An electron in a nanocrystal of tetrahedral symmetry with 16 facets

In nm, the crystal is cut out by x + y − z ≤ 5 and 2x + y + z ≤ 6, with their images under permutations of x, y and z and changes of two signs. Bound the lowest eigenvalue λ of the continuum −∇² with hard walls, and the confinement energy 38.1λ/m meV for an effective mass of m = 0.04 electron masses.

Bounds are rounded outwards (lower ones down, upper ones up). Gaps, percentages and energies in meV come from the printed bounds.

facet | copies | corners | area | distance from (0, 0, 0) | copies×area/distance
x + y − z = 5 | 4 | (11/5, 3/5, −11/5), (1, 1, −3), (3/5, 11/5, −11/5), (1, 3, −1), (11/5, 11/5, −3/5), (3, 1, −1) | 16√3/5 | 5√3/3 | 192/25
2x + y + z = 6 | 12 | (3, 1, −1), (11/5, 11/5, −3/5), (3/2, 3/2, 3/2), (11/5, −3/5, 11/5), (3, −1, 1) | 29√6/10 | √6 | 174/5

The volume is 64/3 + 348/5 = 1364/15, and a ball of that volume has a lower level (Faber–Krahn), so λ ≥ 1.268. A trial state that is constant on scaled copies of the surface gives λ ≤ π²Σ(area/distance)/(3×volume) ≈ π²×42.480/(3×90.933), at most 1.537.

The section at height z or −z has the area S = 24 − 4z²/3 for 0 ≤ z ≤ 3/5, 21 + 10z − 29z²/3 for 3/5 ≤ z ≤ 1, 95/3 − 34z/3 + z² for 1 ≤ z ≤ 3/2, 59/3 + 14z/3 − 13z²/3 for 3/2 ≤ z ≤ 11/5 and 60 − 32z + 4z² for 11/5 ≤ z ≤ 3. By Faber–Krahn in the plane it costs at least V = (2.4048255…)²π/S, so the lowest level of −f″ + Vf is a lower bound. With each slab's least V, integrate −f″ + Vf = 1.16f downwards from f(3) = 0:

down to z | largest S | V ≥ | −f′/f
2.8 | 1.760 | 10.3 | 5.59
2.6 | 3.840 | 4.73 | 3.03
2.4 | 6.240 | 2.91 | 2.12
2.2 | 8.960 | 2.02 | 1.61
2 | 11.67 | 1.55 | 1.28
1.8 | 14.03 | 1.29 | 1.04
1.6 | 16.04 | 1.13 | 0.856
1.4 | 17.76 | 1.02 | 0.707
1.2 | 19.51 | 0.931 | 0.579
1 | 21.33 | 0.851 | 0.463
0.8 | 22.81 | 0.796 | 0.357
0.6 | 23.52 | 0.772 | 0.260
0.4 | 23.79 | 0.763 | 0.171
0.2 | 23.95 | 0.758 | 0.087
0 | 24.00 | 0.757 | 0.0062

With no node and f still growing at the middle, λ ≥ 1.16. Among states even under x ↔ y and x ↔ −y, Liu's Crouzeix–Raviart bound (12036 faces) puts the first two levels above 1.24 and 2.33. Given the second, Lehmann–Goerisch turns each Ritz upper bound into a lower one, here with polynomials on 70 tetrahedra:

degree | functions | lower | upper | gap/upper | time
2 | 89 | 1.301 | 1.382 | 5.9% | 10 ms
3 | 304 | 1.3455 | 1.3483 | 0.21% | 40 ms
4 | 726 | 1.34687 | 1.34737 | 0.037% | 0.1 s
6 | 2471 | 1.347153 | 1.347219 | 0.0049% | 0.4 s

With 1.347153 ≤ λ ≤ 1.347219, the energy is 1283.16 to 1283.23 meV, of which Faber–Krahn proves 94% and the slices 86%. The lowest level that is odd under x ↔ y lies in [2.7015, 2.7040], by the same method, so it is 1289.9 to 1292.4 meV higher.